Raising a lower bound a few operators at a time: 5 electrons in 4 orbitals of the radical CC1[C]=N1

The radical C₃H₄N (SMILES CC1[C]=N1, with its heavy atoms numbered from the left). Bond lengths in Å: C2–C3 1.44; C3–N 1.24; C2–N 1.60. We keep 5 electrons in 4 localized ROHF/6-31G orbitals of the doublet, and freeze the other 24. Filled in the mean field: 1 = σ(C2–C3–N), 2 = sp(N). Half filled: 3 = p(C2) − sp(C3) + p(N). Empty: 4 = σ*(C2–N).

Let a_p and b_p remove an up and a down electron from orbital p, and E_pq = a_p†a_q + b_p†b_q. Then H = Σ h_pq E_pq + ½ Σ (pq|rs) (E_pq E_rs − δ_qr E_ps) is defined by these rounded integrals, with h_pq = h_qp and (pq|rs) = (qp|rs) = (rs|pq). Any others are set to zero. That can drop small repulsion integrals, apart from their mean field, which we add to h. With that and the rounding, this H is only a model of the active space. Energies are in millihartree.
h11 = −2670, h22 = −2604, h33 = −1760, h44 = −1917, h12 = −140, h13 = 108, h14 = 259, h23 = −19, h24 = 88, h34 = −149
(11|11) = 592, (11|22) = 459, (11|33) = 405, (11|44) = 558, (22|22) = 759, (22|33) = 320, (22|44) = 501, (33|33) = 444, (33|44) = 377, (44|44) = 597
(12|12) = 34, (13|13) = 66, (14|14) = 138, (23|23) = 21, (24|24) = 49, (34|34) = 47
(11|12) = 24, (11|13) = −34, (11|14) = −13, (11|23) = −16, (11|24) = −41, (11|34) = 12, (22|12) = 21, (22|13) = −69, (22|14) = −147, (22|23) = 43, (22|24) = −9, (22|34) = 82, (33|12) = −8, (33|13) = 48, (33|14) = 16, (33|23) = −12, (33|24) = −5, (33|34) = 7, (44|12) = 27, (44|13) = −71, (44|14) = −19, (44|24) = −35
(12|13) = −20, (12|14) = −13, (12|23) = −16, (12|24) = −37, (12|34) = −4, (13|14) = 13, (13|23) = −7, (13|24) = 8, (13|34) = 10, (14|23) = −17, (14|24) = 4, (14|34) = −64, (23|24) = 25, (23|34) = 12, (24|34) = 7

E₀ is the lowest energy of this finite-basis H for 5 electrons with total spin 1/2. ⟨H⟩ is linear in the moments γ_pq = ⟨E_pq⟩ and Γ(pq|rs) = ⟨E_pq E_rs⟩ − δ_qr γ_ps, the spin-free one- and two-electron reduced density matrices (RDMs). As H is real, we can take the state to be real, with γ_pq = γ_qp and Γ(pq|rs) = Γ(rs|pq) = Γ(qp|sr). Minimizing ⟨H⟩ over all values of the moments that meet a chosen set of necessary conditions is a semidefinite program, and gives a lower bound (the variational 2-RDM method, or bootstrap).

Our operators are the excitations E_pq, the triplet excitations M_pq = √6 b_p†a_q, the singlet pairs S_pq = b_q a_p + b_p a_q, the triplet pairs T_pq = √6 a_q a_p, the hole pairs S† and T†, and c_p = √2 a_p and c†. The square roots only clear fractions. Averaging a state over all directions of its spin leaves γ and Γ unchanged, so we always do so, for trial states too. Then γ and Γ determine the averages of our operators' products. Normal ordering gives
⟨E_pq†E_rs⟩ = δ_pr γ_qs + Γ(qp|rs)
⟨M_pq†M_rs⟩ = 3δ_pr γ_qs − Γ(qp|rs) − 2Γ(qs|rp)
⟨S_pq†S_rs⟩ = Γ(pr|qs) + Γ(ps|qr)
For holes, add 2δ_pq w_rs + 2δ_rs w_pq − δ_ps w_rq − δ_rq w_ps to each Γ(pq|rs), where w = δ − γ.

The N-representability conditions that we impose are:
- Sum rules, two for the number of electrons and one for the total spin: Σ γ_pp = 5, Σ_r Γ(pq|rr) = 4γ_pq and Σ Γ(pq|qp) = −4.
- Box bounds: 0 ≤ γ_pp ≤ 2, 0 ≤ Γ(pp|qq) ≤ 4, and any other γ is within ±1 and Γ within ±2.
- ⟨A†A⟩ ≥ 0 for each single operator A above.
- The square O†O has ⟨O†O⟩ ≥ 0 for every real combination O of the operators in a chosen basis, so that their moment matrix ⟨A†B⟩ is positive semidefinite. It has a block for each type of operator, and the constant 1 counts as type E. Complete blocks give the P (S, T), Q (S†, T†) and G (E, M) conditions.

This H is small enough to diagonalize, so we do that first. To make a trial state, we take the main kets of the exact lowest state, and optimize and round their amplitudes. This trial state, which we don't normalize, gives an upper bound. In its kets, pq creates the singlet pair a_p†b_q† + a_q†b_p†, pp creates a_p†b_p†, and a lone p creates a_p†.
ψ = 200|11 22 3⟩ − 18|22 44 3⟩ − 11|22 44 1⟩ − 6|11 44 3⟩ + 5|11 33 4⟩ − 3|13 22 4⟩ − 3|14 33 2⟩ + 3|22 33 1⟩ − 2|11 22 4⟩ − 2|11 23 4⟩ + 2|11 44 2⟩ + 2|22 33 4⟩ − |14 22 3⟩
Its energy is U ≈ −7845.214, and its correlation energy, counted from its first ket, is 19.2. The orbitals hold 1.98, 2.00, 1.00 and 0.03 electrons, each rounded separately. By the gap we mean U minus the lower bound, and by a gain or loss a rise or fall of the lower bound. We also solve with complete blocks beforehand, and use that bound and E₀ to judge our progress and decide when to stop.

We start with the operators that act only within orbitals {1, 4} or {2, 3}:
Complete blocks: c, c†
Block E: 1, E11, E14, E22, E23, E32, E33, E41, E44
Block M: M11, M14, M22, M23, M32, M33, M41, M44
Block S: all but S12, S13, S24 and S34
Block S†: all but S12†, S13†, S24† and S34†
Block T: T14, T23
Block T†: T14†, T23†
The bound is then −10494.

At each step we look for single operators or small groups that would rule out the current minimizer, and shortlist them, mainly by cheap estimates that use ψ. We try each candidate by solving again, and keep the one that raises the bound most per operator. Those that we show or work through are picked afterwards: the winner, and a sample that favours large gains and violations. Choices are made before rounding, and ties or very near ties are broken arbitrarily. Gains, losses and computed bounds follow from the rounded gaps, so a very small gain or loss shows as zero. Moments, matrix entries, weights and other diagnostics are each rounded from unrounded values, so they can disagree in the last digits, or show as zero when small. Numbers are computed in floating point unless they are called proved. Proved bounds are rounded outwards, and the windows between them come from the printed numbers, as do percentages. By the minimizer we mean the optimal moments, taken near their analytic centre if they aren't unique.

In tables, O combines the new operators, and perhaps some already in the basis, so that its square has a negative average at the minimizer.

Steps 1 to 5, showing only what we keep:
step | gap | add | O | ⟨O†O⟩ | in ψ | gain
1 | 2649 | M13 | M13 + M22 | −12 | <0.1 | 1001
2 | 1648 | M34 | M22 − M34 | −12 | <0.1 | 919
3 | 729 | M24 | M11 + M24 | −12 | <0.1 | 392
4 | 337 | M12 | M11 − M12 | −12 | 0.1 | 224
5 | 113.0 | S13† | S13† + 0.9 S33† | −1.6 | <0.01 | 77.6

The dual solution is a certificate: it writes ⟨H⟩ as the bound plus nonnegative terms, such as weighted squares. A term's slack is its value in ψ, so the slacks add up to the gap and show where the bound, or ψ, falls short. In a tight certificate, an operator's square can therefore have a large weight only if the operator nearly annihilates ψ. A certificate's split into squares isn't unique, so squares that we quote in different places can come from different splits. If a square averages to −v at the minimizer, forcing it up to zero should raise the bound by about kv²/2, where k is its stiffness. A new operator often gains more than that, since it allows other squares too. One extra solve gives the stiffness of every square: 1/k = gᵀ(∇²Φ)⁻¹g, where g is the gradient of that average with respect to the independent moments, and Φ = −μ Σ log det is the interior-point solver's barrier, summed over the blocks and scalar inequalities, at the central path's point with μ = gap/200.

Step 6. The gap is 35.4. We try 23 candidates, and show 9.
The off-diagonal moments that lower the minimizer's energy most, relative to ψ, are γ34 = 0.09 (−0.01 in ψ; coefficient −298 in ⟨H⟩, counting every term with this moment), Γ(14|34) = 0.24 (0.06 in ψ; coefficient −128 in ⟨H⟩), Γ(13|22) = 0.14 (−0.02 in ψ; coefficient −138 in ⟨H⟩) and γ24 = −0.10 (0.01 in ψ; coefficient 176 in ⟨H⟩).
add | lowest eigenvector of the enlarged matrix | eigenvalue −v | eigenvector's square in ψ | k | kv²/2 | gain
E13 | 0.6 E23 + 0.5 E13 − 0.4 E22 + 0.3 E11 + … | −0.033 | 0.0079 | 670 | 0.4 | 1.0
E24 | 0.8 E24 + 0.4 E33 − 0.3 E23 − 0.3 E11 + … | −0.10 | 0.018 | 470 | 2.4 | 3.0
E34 | 0.8 E34 − 0.5 E14 − 0.2 E33 + 0.2 E32 + … | −0.17 | 0.056 | 230 | 3.3 | 8.7
E43 | 0.8 E14 − 0.4 E23 − 0.3 E43 − 0.2 E22 + … | −0.073 | 0.077 | 1500 | 4.0 | 8.5
M21 | 0.7 M21 + 0.7 M14 − 0.1 M34 + 0.1 M23 + … | −0.60 | 0.030 | 34 | 6.1 | 7.4
M43 | 0.7 M14 − 0.4 M23 − 0.3 M13 + 0.3 M43 + … | −0.24 | 0.18 | 100 | 2.9 | 8.4
S13 | 0.9 S44 − 0.4 S13 + 0.2 S33 + 0.1 S14 + … | −0.17 | 0.094 | 410 | 5.9 | 7.9
S24† | 0.7 S24† − 0.7 S11† − 0.1 S44† + 0.1 S13† + … | −0.42 | 0.020 | 70 | 6.2 | 7.7
T24† | 0.7 T23† + 0.6 T24† + 0.4 T14† | −0.087 | 0.0004 | 210 | 0.8 | 1.0
We keep E34. Since E34 takes an electron from the nearly empty σ*(C2–N), it nearly annihilates ψ, and its square averages to only 0.016 there. The new certificate has E34 in the square of E34 − 0.82 E14 + 0.52 E22 − 1.12 + …, with weight 85, and its cross terms with E34 supply −190 of the coefficient −298 of γ34 in ⟨H⟩.

Step 7. The gap is 26.69. We try 22 candidates, and show 9.
Terms with most slack, taking at most one from each block: the square of M12 + 0.91 M34 − 0.4 M13 + 0.38 M14 + … with weight 28 has 8; the square of S13† − 0.76 S22† + 0.58 S14† − 0.5 S11† + … with weight 77 has 5.
The minimizer has Γ(14|34) = 0.18 (0.06 in ψ; coefficient −128 in ⟨H⟩) and Γ(14|23) = 0.11 (0.03 in ψ; coefficient −34 in ⟨H⟩). For A = E14, B = E43, C = E32 and D = E41,
⟨A†A⟩ = γ44 + Γ(14|41) = 0.048
⟨A†B⟩ = Γ(14|34) = 0.181, ⟨B†B⟩ = γ33 + Γ(34|43) = 0.96
⟨A†C⟩ = Γ(14|23) = 0.11, ⟨B†C⟩ = Γ(23|43) = 0.01, ⟨C†C⟩ = γ22 + Γ(23|32) = 0.99
⟨A†D⟩ = Γ(14|14) = −0.24, ⟨B†D⟩ = γ13 + Γ(14|43) = 0.04, ⟨C†D⟩ = Γ(14|32) = −0.02, ⟨D†D⟩ = γ11 + Γ(14|41) = 1.93
So O = A − 0.2B − 0.1C + 0.1D has ⟨O†O⟩ = −0.028, against 0.026 in ψ.
Adding E43 would give the enlarged matrix the lowest eigenvalue −0.043, whose eigenvector's square has stiffness 2200, which suggests a gain of 2.0. It gains 5.88.
Other candidates:
add | eigenvector | −v | in ψ | k | kv²/2 | gain
E21 | 0.7 E21 − 0.7 E14 − 0.1 E33 − 0.07 E34 + … | −0.21 | 0.009 | 410 | 9.0 | 6.63
E24 | 0.8 E24 + 0.4 E33 − 0.4 E11 − 0.1 E34 + … | −0.082 | 0.024 | 440 | 1.5 | 2.95
E31 | 0.9 E34 + 0.2 E14 + 0.2 E31 + 0.1 E11 + … | −0.042 | 0.054 | 830 | 0.73 | 1.26
M21 | 0.7 M21 + 0.7 M14 + 0.1 M12 − 0.09 M33 + … | −0.62 | 0.046 | 42 | 8.1 | 6.97
M31 | 0.6 M34 + 0.4 M14 − 0.4 M24 − 0.1 M31 + … | −0.034 | 0.079 | 870 | 0.50 | 1.49
S13 | 0.8 S44 + 0.4 S33 − 0.3 S13 + 0.1 S23 + … | −0.12 | 0.075 | 520 | 3.7 | 4.73
S24† | 0.7 S24† − 0.7 S11† + 0.06 S22† − 0.05 S33† + … | −0.42 | 0.004 | 93 | 8.2 | 6.91
T34† | 0.9 T23† − 0.5 T14† − 0.09 T34† | −0.022 | 0.029 | 1200 | 0.29 | 0.71
We keep M21, which moves an electron from σ(C2–C3–N) to sp(N) and flips its spin. Since M21 puts an electron into the nearly full sp(N), it nearly annihilates ψ, and its square averages to only 0.011 there. The new certificate has M21 in the square of M13 − 0.85 M21 + 0.79 M23 − 0.6 M24 + …, with weight 32, and its cross terms with M21 supply 98 of the coefficient 518 of γ14 in ⟨H⟩.

Step 8. The gap is 19.72. We try 28 candidates, and show 12.
Slack in each block or other part of the certificate, leaving out any that rounds to zero: single operators 0.1, E 4.0, M 9.7, S 1.2, S† 4.6, T† 0.1.
Terms with most slack: the square of M13 − 0.85 M14 − 0.83 M24 − 0.79 M21 + … with weight 20 has 4.2; the square of S13† − 0.51 S22† + 0.41 S33† + 0.37 S14† + … with weight 122 has 4.1.
(a) The minimizer has Γ(14|34) = 0.197 (0.06 in ψ; coefficient −128 in ⟨H⟩), Γ(11|11) = 1.94, Γ(11|13) = 0.02, Γ(11|33) = 1.97, Γ(13|31) = −0.96, Γ(14|14) = −0.19 and Γ(44|44) = 0.051. For O = S44 − 0.4 S13 + 0.1 S11,
⟨O†O⟩ = 2Γ(44|44) + 0.16[Γ(11|33) + Γ(13|31)] + 0.02Γ(11|11) − 1.6Γ(14|34) + 0.4Γ(14|14) − 0.16Γ(11|13) = 0.102 + 0.162 + 0.039 − 0.315 − 0.076 − 0.003 = −0.091, against 0.088 in ψ.
Adding S13 would give eigenvalue −0.12 and stiffness 620, so we expect 4.5. It gains 5.70.
(b) The minimizer has Γ(14|34) = 0.20 (0.06 in ψ; coefficient −128 in ⟨H⟩) and Γ(14|23) = 0.12 (0.03 in ψ; coefficient −34 in ⟨H⟩). For A = E14, B = E43, C = E32 and D = E41,
⟨A†A⟩ = γ44 + Γ(14|41) = 0.037
⟨A†B⟩ = Γ(14|34) = 0.197, ⟨B†B⟩ = γ33 + Γ(34|43) = 0.98
⟨A†C⟩ = Γ(14|23) = 0.12, ⟨B†C⟩ = Γ(23|43) = 0.01, ⟨C†C⟩ = γ22 + Γ(23|32) = 0.99
⟨A†D⟩ = Γ(14|14) = −0.19, ⟨B†D⟩ = γ13 + Γ(14|43) = 0.02, ⟨C†D⟩ = Γ(14|32) = −0.01, ⟨D†D⟩ = γ11 + Γ(14|41) = 1.94
So O = A − 0.2B − 0.1C + 0.1D has ⟨O†O⟩ = −0.036, against 0.026 in ψ.
Adding E43 would give eigenvalue −0.038 and stiffness 5500, so we expect 4.0. It gains 6.80.
Gains from other candidates: E12 → 1.22; E13 → 1.49; E13, E24 and E43 → 10.23; E21 → 2.39; E24 and E43 → 8.75; E42 → 0.44; M43 → 6.05; S12 → 0.26; S34† → 5.14; T13† → 2.10.
We keep E43. The new certificate has E43 in the square of E14 − 0.35 E34 − 0.12 E43 + 0.78 + …, with weight 303, and its cross terms with E43 supply −71 of the coefficient −128 of Γ(14|34) in ⟨H⟩.

Step 9. The gap is 12.92. We try 24 candidates, and show 10.
Terms with most slack: the square of M24 + 0.75 M14 − 0.66 M13 − 0.51 M23 + … with weight 26 has 3.5; the square of E14 − 0.35 E34 − 0.31 E22 + 0.78 + … with weight 303 has 1.9.
Off the diagonal, the energy is lowered most by γ34 = 0.03 (−0.01 in ψ; coefficient −298 in ⟨H⟩), Γ(13|22) = 0.06 (−0.02 in ψ; coefficient −138 in ⟨H⟩), Γ(14|22) = 0.041 (0.008 in ψ; coefficient −294 in ⟨H⟩) and Γ(11|24) = 0.12 (0.02 in ψ; coefficient −82 in ⟨H⟩).
The minimizer has γ34 = 0.03 (−0.01 in ψ; coefficient −298 in ⟨H⟩) and Γ(12|44) = −0.023 (0.001 in ψ; coefficient 54 in ⟨H⟩). For A = M14, B = M24, C = M13 and D = M43,
⟨A†A⟩ = 3γ44 − 2Γ(11|44) − Γ(14|41) = 0.079
⟨A†B⟩ = −2Γ(12|44) − Γ(14|42) = 0.034, ⟨B†B⟩ = 3γ44 − 2Γ(22|44) − Γ(24|42) = 0.051
⟨A†C⟩ = 3γ34 − 2Γ(11|34) − Γ(13|41) = 0.017, ⟨B†C⟩ = −2Γ(12|43) − Γ(13|42) = −0.009, ⟨C†C⟩ = 3γ33 − 2Γ(11|33) − Γ(13|31) = 0.05
⟨A†D⟩ = −3Γ(14|34) = −0.34, ⟨B†D⟩ = −3Γ(24|34) = 0.18, ⟨C†D⟩ = −Γ(13|34) − 2Γ(14|33) = 0.12, ⟨D†D⟩ = 3γ33 − 2Γ(33|44) − Γ(34|43) = 2.94
So O = A − 0.9B − 0.6C + 0.2D has ⟨O†O⟩ = −0.065, against 0.11 in ψ.
Adding M43 would give eigenvalue −0.055 and stiffness 1100, so we expect 1.7. It gains 2.46.
Other candidates:
add | eigenvector | −v | in ψ | k | kv²/2 | gain
E12, E13, E42 | 0.7 E13 + 0.5 E23 − 0.4 E12 + 0.3 E33 + … | −0.058 | 0.024 | 1200 | 2.0 | 4.01
E13, E24, E42 | 0.6 E13 + 0.6 E23 + 0.4 E24 − 0.2 E44 + … | −0.058 | 0.029 | 1300 | 2.2 | 4.60
E24 | 0.8 E24 − 0.5 E14 + 0.2 E33 − 0.1 E44 + … | −0.026 | 0.020 | 2900 | 1.0 | 1.95
M42 | 0.6 M24 + 0.4 M23 + 0.4 M14 − 0.1 M42 + … | −0.066 | 0.072 | 820 | 1.8 | 2.17
S13 | 0.9 S44 + 0.3 S33 − 0.2 S13 + 0.1 S23 + … | −0.048 | 0.031 | 1600 | 1.8 | 1.67
S34 | 0.7 S34 + 0.7 S44 + 0.2 S33 − 0.2 S14 + … | −0.019 | 0.027 | 1700 | 0.31 | 0.43
S12† | 0.7 S12† − 0.7 S33† − 0.2 S13† + 0.1 S11† + … | −0.11 | 0.009 | 140 | 0.85 | 2.59
S24† | 0.7 S24† + 0.4 S14† + 0.3 S22† + 0.3 S23† + … | −0.029 | 0.0069 | 3100 | 1.3 | 2.28
S34† | 0.6 S22† + 0.5 S11† + 0.4 S13† + 0.3 S34† + … | −0.11 | 0.064 | 370 | 2.2 | 4.53
We keep S34†.

Step 10. The gap is 8.39. We try 25 candidates, and show 10.
Terms with most slack: the square of M14 − 0.85 M23 − 0.81 M13 + 0.36 M12 + … with weight 25 has 1.7; the square of E14 − 0.33 E22 − 0.32 E34 + 0.94 + … with weight 334 has 1.7; the square of S22† − 0.84 S13† − 0.45 S33† + 0.39 S23† + … with weight 74 has 0.8.
(a) The minimizer has Γ(14|24) = −0.10 (0.00 in ψ; coefficient 8 in ⟨H⟩). For A = S44, B = S11, C = S12 and D = S22,
⟨A†A⟩ = 2Γ(44|44) = 0.0535
⟨A†B⟩ = 2Γ(14|14) = −0.369, ⟨B†B⟩ = 2Γ(11|11) = 3.93
⟨A†C⟩ = 2Γ(14|24) = −0.193, ⟨B†C⟩ = 2Γ(11|12) = 0.01, ⟨C†C⟩ = Γ(11|22) + Γ(12|21) = 1.96
⟨A†D⟩ = 2Γ(24|24) = −0.203, ⟨B†D⟩ = 2Γ(12|12) = 0.02, ⟨C†D⟩ = 2Γ(12|22) = 0.00, ⟨D†D⟩ = 2Γ(22|22) = 3.97
So O = A + 0.1B + 0.1C + 0.05D has ⟨O†O⟩ = −0.010, against 0.034 in ψ.
Adding S12 would give eigenvalue −0.017 and stiffness 820, so we expect 0.12. It gains 0.18.
(b) The minimizer has Γ(13|23) = 0.075 (0.00 in ψ; coefficient −14 in ⟨H⟩), γ11 = 1.97, γ22 = 1.99, γ33 = 1.004, Γ(11|22) = 3.92, Γ(12|21) = −1.96 and Γ(33|33) = 0.01. For O = S12† − S33†,
⟨O†O⟩ = [2 − γ11 − γ22 + Γ(11|22) + Γ(12|21)] + [4 − 4γ33 + 2Γ(33|33)] − 4Γ(13|23) = 0.00 + 0.00 − 0.30 = −0.30, against 0.012 in ψ.
Adding S12† would give eigenvalue −0.15 and stiffness 110, so we expect 1.2. It gains 2.46.
Gains from other candidates: E13 → 0.98; E24 → 0.75; E42 → 0.61; M43 → 1.74; S13 → 1.41; T12, T24 and T34 → 0.05; T12† → 0.59; T13† → 0.71.
We keep S12†, which puts a singlet pair into σ(C2–C3–N) and sp(N).

Step 11. The gap is 5.93. We try 21 candidates, and show 6.
Terms with most slack: the square of E14 − 0.36 E34 − 0.33 E22 + 1.08 + … with weight 319 has 1.6; the square of M14 − 0.56 M44 + 0.52 M22 − 0.45 M11 + … with weight 44 has 1.1.
Off the diagonal, the energy is lowered most by Γ(14|34) = 0.10 (0.06 in ψ; coefficient −128 in ⟨H⟩), Γ(13|22) = 0.02 (−0.02 in ψ; coefficient −138 in ⟨H⟩) and γ14 = −0.005 (0.004 in ψ; coefficient 518 in ⟨H⟩).
add | eigenvector | −v | in ψ | k | kv²/2 | gain
E13 | 0.6 E13 + 0.5 E23 − 0.4 E14 − 0.3 E44 + … | −0.0054 | 0.0051 | 3900 | 0.06 | 0.09
E24 | 0.8 E24 + 0.4 E33 − 0.4 E14 − 0.2 E11 + … | −0.019 | 0.0044 | 1400 | 0.25 | 0.55
E42 | 0.9 E34 − 0.3 E44 − 0.2 E14 + 0.03 E42 + … | −0.0013 | 0.014 | 46000 | 0.04 | 0.11
M43 | 0.9 M14 − 0.3 M24 − 0.2 M13 + 0.1 M43 + … | −0.036 | 0.018 | 2200 | 1.4 | 1.59
S13 | S44 − 0.2 S13 + 0.2 S33 − 0.09 S14 + … | −0.037 | 0.012 | 1700 | 1.2 | 1.40
T12†, T13†, T34† | 0.7 T12† − 0.5 T23† − 0.4 T14† + 0.3 T13† + … | −0.031 | 0.0071 | 880 | 0.42 | 0.60
We keep M43. The new certificate has M43 in the square of M14 − 0.14 M24 − 0.09 M41 + 0.08 M43 + …, with weight 81, and its cross terms with M43 supply −38 of the coefficient −128 of Γ(14|34) in ⟨H⟩.

Step 12. The gap is 4.34. We try 22 candidates, and show 10.
Terms with most slack: the square of E14 − 0.35 E34 − 0.35 E22 + 1.04 + … with weight 292 has 1.0; the square of M22 + 0.92 M14 + 0.73 M23 + 0.69 M13 + … with weight 24 has 0.9; the square of S22† + 0.34 S23† + 0.28 S12† + 0.27 S11† + … with weight 142 has 0.33.
add | eigenvector | −v | in ψ | k | kv²/2 | gain
E24, E31, E42 | 0.8 E24 + 0.6 E34 − 0.2 E44 − 0.2 E11 + … | −0.013 | 0.0093 | 3800 | 0.32 | 1.04
E24, E42 | 0.8 E24 − 0.5 E14 + 0.2 E33 − 0.2 E11 + … | −0.010 | 0.0030 | 4400 | 0.22 | 0.71
E31 | 0.8 E34 + 0.5 E14 − 0.1 E44 + 0.09 E31 + … | −0.0084 | 0.015 | 6500 | 0.23 | 0.20
M31 | 0.9 M14 − 0.3 M24 + 0.3 M21 − 0.05 M31 + … | −0.0077 | 0.010 | 5600 | 0.17 | 0.32
M42 | 0.8 M24 + 0.4 M44 + 0.3 M34 − 0.05 M42 + … | −0.015 | 0.011 | 3400 | 0.38 | 0.48
S13 | 0.9 S44 + 0.4 S33 − 0.1 S13 + 0.08 S11 + … | −0.015 | 0.0058 | 3300 | 0.37 | 0.35
S24† | 0.7 S24† + 0.4 S23† + 0.4 S14† + 0.3 S13† + … | −0.0050 | 0.00061 | 12000 | 0.15 | 0.39
T12† | 0.7 T12† − 0.6 T23† − 0.4 T14† | −0.0068 | 0.0018 | 1600 | 0.04 | 0.06
T13† | 0.9 T23† + 0.3 T14† − 0.2 T13† | −0.0012 | 0.0043 | 12000 | 0.01 | 0.03
T24† | 0.7 T14† + 0.6 T24† + 0.5 T23† | −0.012 | 0.0007 | 2200 | 0.16 | 0.36
We keep M42, which moves an electron from sp(N) to σ*(C2–N) and flips its spin. To see why M24 and M42 go together, note that M24|11 44 3⟩ = −M42|11 22 3⟩. These kets have amplitudes −6 and 200 in ψ, so they cancel in M24 − 0.03 M42. Its square averages to 0.0031 in ψ, against 0.0084 for M24 alone.

Step 13. The gap is 3.86. We try 19 candidates, and show 7.
Slack by part: single operators 0.14, E 1.04, M 1.91, S 0.14, S† 0.49, T† 0.14.
add | eigenvector | −v | in ψ | k | kv²/2 | gain
E24 | 0.7 E24 − 0.5 E14 − 0.4 E23 + 0.2 E33 + … | −0.010 | 0.0022 | 2600 | 0.13 | 0.45
E31 | 0.8 E34 + 0.4 E14 − 0.2 E33 + 0.09 E31 + … | −0.0074 | 0.014 | 7100 | 0.19 | 0.11
S13 | 0.9 S44 + 0.5 S33 − 0.1 S13 + 0.08 S11 + … | −0.014 | 0.0047 | 2700 | 0.26 | 0.27
S13, S34 | 0.7 S44 − 0.5 S34 + 0.4 S33 − 0.1 S13 + … | −0.023 | 0.0070 | 2900 | 0.77 | 0.72
S24† | 0.8 S24† + 0.4 S14† + 0.4 S13† − 0.2 S22† + … | −0.0053 | 0.00066 | 15000 | 0.21 | 0.38
T12† | 0.7 T23† − 0.7 T12† + 0.3 T14† | −0.0087 | 0.0019 | 2100 | 0.08 | 0.12
T24† | 0.6 T14† + 0.6 T24† + 0.5 T23† | −0.019 | 0.0006 | 2500 | 0.45 | 0.51
We keep T24†, which puts a triplet pair into sp(N) and σ*(C2–N).

Step 14. The gap is 3.35. We try 19 candidates, and show 7.
add | eigenvector | −v | in ψ | k | kv²/2 | gain
E24, E31 | 0.8 E34 + 0.6 E24 + 0.2 E14 + 0.1 E33 + … | −0.014 | 0.014 | 2400 | 0.24 | 0.34
E24, E31, E42 | 0.7 E34 + 0.6 E24 + 0.1 E23 + 0.1 E33 + … | −0.016 | 0.012 | 2400 | 0.31 | 0.78
M31 | 0.8 M14 − 0.4 M24 + 0.3 M21 − 0.04 M31 + … | −0.0048 | 0.0064 | 7500 | 0.09 | 0.15
S13 | 0.9 S44 + 0.4 S33 − 0.1 S13 + 0.08 S11 + … | −0.012 | 0.0036 | 3100 | 0.22 | 0.21
S34 | 0.7 S34 − 0.4 S14 + 0.4 S44 + 0.4 S33 + … | −0.0036 | 0.0065 | 4400 | 0.03 | 0.04
S24† | 0.7 S24† + 0.5 S23† − 0.3 S33† − 0.2 S22† + … | −0.0055 | 0.00091 | 5100 | 0.08 | 0.23
T13†, T34† | 0.7 T14† + 0.6 T24† − 0.4 T13† − 0.2 T23† + … | −0.0042 | 0.0052 | 3700 | 0.03 | 0.05
We keep E24, E31 and E42. Note that E24|11 44 3⟩ = E42|11 22 3⟩. These kets have amplitudes −6 and 200 in ψ, so they cancel in E24 + 0.03 E42. Its square averages to 0.0010 in ψ, against 0.0028 for E24 alone.

Steps 15 to 18, showing only what we keep:
step | gap | add | O | ⟨O†O⟩ | in ψ | gain
15 | 2.566 | S13 | S44 + 0.4 S33 + 0.1 S11 − 0.1 S13 + 0.04 S22 | −0.0084 | 0.0022 | 0.271
16 | 2.295 | S24† | S24† + 0.9 S23† − 0.3 S33† | −0.0058 | 0.0013 | 0.337
17 | 1.958 | S34 | S34 − 0.5 S14 − 0.3 S44 + 0.1 S13 | −0.0071 | 0.010 | 0.123
18 | 1.835 | E13 | E33 − 0.7 E34 + 0.6 E13 − 0.5 E11 − 0.5 E44 + 0.03 E41 | −0.0014 | 0.0067 | 0.107

With 20 operators added, the bound is −7846.942 and the gap is 1.728. We stop here, because little is left to gain in this way.

To judge what completing one block would gain, we can add up kv²/2 over the negative eigenvectors that it would have at the last minimizer:
block | lowest eigenvalue | Σ kv²/2 | gain
E | −0.0040 | 0.13 | 0.211
M | −0.00076 | 0.015 | 0.030
S | −0.00025 | 0.003 | 0.012
T | 0.0077 | 0 | 0.000
T† | −0.0038 | 0.062 | 0.124
Completing every block, which gives all of P, Q and G, would leave a gap of 1.394. Adding the T1 and T2 conditions as well, ⟨O†O + OO†⟩ ≥ 0 for every cubic O, would leave 0.205.

To see which of the first 17 choices still matter, we take each out of the final basis in turn:
operators | gain when added | loss if removed now
M13 | 1001 | 0.368
M34 | 919 | 0.060
M24 | 392 | 0.321
M12 | 224 | 0.150
S13† | 77.6 | 1.005
E34 | 8.7 | 1.36
M21 | 6.97 | 0.191
E43 | 6.80 | 1.63
S34† | 4.53 | 1.137
S12† | 2.46 | 1.016
M43 | 1.59 | 0.472
M42 | 0.48 | 0.119
T24† | 0.51 | 0.235
E24, E31, E42 | 0.78 | 0.880
S13 | 0.271 | 0.478
S24† | 0.337 | 0.215
S34 | 0.123 | 0.115

Every eigenstate is also stationary, with ⟨[H, E_pq]⟩ = 0, which is linear in the same moments.
This is what the most violated of these conditions would have gained at step 7, where the gap was 26.69 and our choice gained 6.97:
condition | value at the minimizer | gain
⟨[H, E12]⟩ = 0 | 43 | 4.85
⟨[H, E13]⟩ = 0 | −18 | 0.53
⟨[H, E14]⟩ = 0 | −30 | 0.31
⟨[H, E24]⟩ = 0 | −128 | 1.62
⟨[H, E34]⟩ = 0 | −27 | 0.66
Imposing them for all p and q gains 5.96 at that step, 0.031 with the final basis, and 0.000 with complete blocks.

The sum-of-squares certificate for the conditions that we chose, rounded to rational numbers and verified in exact arithmetic, proves E₀ ≥ −7846.942. These are some of its main squares:
weight | operator | slack
286 | E14 − 0.36 E22 − 0.28 E44 + 1.22 + … | 0.35
114 | S22† + 0.25 S11† − 0.18 S14† + 0.17 S23† + … | 0.05
99 | M14 + 0.43 M24 − 0.29 M11 + 0.26 M13 + … | 0.28
64 | E24 − 0.51 E44 − 0.49 E11 + 1.43 + … | 0.21
59 | S44 + 0.28 S14 − 0.23 S34 + 0.15 S33 + … | 0.08
23 | E11 + E44 + 0.62 E34 − 3.03 + … | 0.13
The sum E11 + E44 counts the electrons in σ(C2–C3–N) and σ*(C2–N) together, and that number fluctuates much less than its parts: its variance is 0.0081 in ψ, against 0.049 for E44 alone.

With the trial state, we have proved −7846.942 ≤ E₀ ≤ −7845.213, a window of 1.729, or 9.0% of ψ's correlation energy. Our earlier diagonalization gave E₀ ≈ −7845.410, so the lower bound is off by 1.532 and the upper by 0.197.